Do 5dπ and 5fδ cross in NLi⁹⁺?

An electron in ℝ³ has H = −½Δ − 7/r_A − 3/r_B in atomic units, with A and B fixed R apart. In ξ = (r_A+r_B)/R and η = (r_B−r_A)/R, the level 5dπ has axial angular momentum m = 1, 2 nodes in ξ and one node in η, and 5fδ has m = 2, one node in ξ and one node in η (the names are those of the united atom). Are their energies E(R) ever equal?

Bounds are rounded outwards (lower ones down, upper ones up). The column "apart by at least" and the percentage come from the printed bounds.

5dπ starts from charge 10's 5d as −2 − (4/25)R². 4pπ and 5dπ never cross, so at large R they end at −49/32 (n = 4 on A) and −49/50 (n = 5 on A), 5dπ with parabolic numbers n₁ = 2, n₂ = 1. There it is about −49/50 − 3/R + 45/(14R²).
5fδ starts from charge 10's 5f as −2. 4dδ and 5fδ never cross, so at large R they end at −49/32 (n = 4 on A) and −49/50 (n = 5 on A), 5fδ with parabolic numbers n₁ = 1, n₂ = 1. There it is about −49/50 − 3/R.
These series put 5dπ lower at small R and 5fδ lower at large R.

With E = −2p²/R², 2r_Ar_B(H−E) is the sum of X = −∂(ξ²−1)∂ + m²/(ξ²−1) + p²(ξ²−1) − 10Rξ on ξ > 1 and Y = −∂(1−η²)∂ + m²/(1−η²) + p²(1−η²) − 4Rη on |η| < 1. 5dπ pairs X's third eigenvalue α with Y's second β, and 5fδ the second with the second. As α + β grows with p and vanishes at the level, a level is above a trial energy exactly when its α + β > 0 there. On Laguerre and Legendre series, X and Y are diagonal plus a sum of squares. Dropping the squares beyond a cut gives exact floors under α and β, and zeroing the coefficients beyond it gives ceilings.
At R = 0.8 and p = 0.8, 5dπ has α ≤ −6.52 and β ≤ 6.49, so α + β ≤ −0.03; 5fδ has α ≥ −12.35 and β ≥ 12.42, so α + β ≥ 0.07. So 5dπ < −2(0.8/0.8)² < 5fδ.
At R = 1.2 and p = 1.187, 5dπ has α ≥ −6.98 and β ≥ 7.06, so α + β ≥ 0.08; 5fδ has α ≤ −13.06 and β ≤ 12.96, so α + β ≤ −0.1. So 5fδ < −2(1.187/1.2)² < 5dπ.
Hence they cross between 0.8 and 1.2. At 1.2, cuts at N Laguerre and L Legendre terms give:
N | L | 5fδ | 5dπ | apart by at least | time
4 | 3 | [−2.09, −1.96] | [−2.14, −1.93] | overlap | 10 ms
5 | 5 | [−1.9682, −1.9679] | [−1.9488, −1.9481] | 0.0191 | 10 ms
5 | 7 | [−1.9680, −1.9679] | [−1.9483, −1.9481] | 0.0196 | 10 ms

Bisecting [0.8, 1.2], with cuts that enclose each level to 1/30 of their difference before rounding:
R | 5dπ | 5fδ | lower | N, L (each the larger of the two levels')
1 | [−1.98085, −1.98083] | [−1.98179, −1.98178] | 5fδ | 6, 6
0.9 | [−1.9946, −1.9944] | [−1.9872, −1.9871] | 5dπ | 6, 5
0.95 | [−1.9880, −1.9879] | [−1.9847, −1.9845] | 5dπ | 6, 6
0.98 | [−1.98375, −1.98373] | [−1.98294, −1.98293] | 5dπ | 6, 6
0.99 | [−1.982303, −1.982301] | [−1.982369, −1.982366] | 5fδ | 7, 7
0.985 | [−1.98303, −1.98301] | [−1.98266, −1.98265] | 5dπ | 6, 6
0.988 | [−1.98260, −1.98259] | [−1.98249, −1.98248] | 5dπ | 7, 7
A crossing lies in [0.988, 0.99], a range of 0.20%. The product RE falls as R grows, by the virial theorem, so the energy there is between 0.99×(−1.9824)/0.988 ≥ −1.9865 and 0.988×(−1.9825)/0.99 ≤ −1.9784, using long cuts for 5dπ's floor at 0.99 and its ceiling at 0.988.

There, uncertified, 5dπ has kinetic energy 1.839, ⟨ξ⟩ = 3.31 and ⟨η⟩ = −0.06 in its eigenfunctions of X and Y, and 5fδ has 1.926, 3.90 and 0.0005, so the slopes differ by 0.087/0.988 ≈ 0.088.

Since RE falls, on a stretch [x, y] the difference 5dπ − 5fδ is at least (y × 5dπ's floor at y − x × 5fδ's ceiling at x)/y:
on [2.37, 2.5], (2.37×1.829 − 2.5×1.712)/2.5 ≥ 0.0218;
on [2.25, 2.37], (2.25×1.845 − 2.37×1.733)/2.37 ≥ 0.0185;
on [2.15, 2.25], (2.15×1.859 − 2.25×1.753)/2.25 ≥ 0.0233;
on [2.053, 2.15], (2.053×1.872 − 2.15×1.771)/2.15 ≥ 0.0165;
on [1.966, 2.053], (1.966×1.884 − 2.053×1.788)/2.053 ≥ 0.0161;
on [1.889, 1.966], (1.889×1.894 − 1.966×1.804)/1.966 ≥ 0.0158;
on [1.82, 1.889], (1.82×1.902 − 1.889×1.818)/1.889 ≥ 0.0145;
on [1.2, 1.201], (1.2×1.967 − 1.201×1.949)/1.201 ≥ 0.0163.
With 23 more such stretches, not shown, that excludes a crossing from 1.2 to 2.5.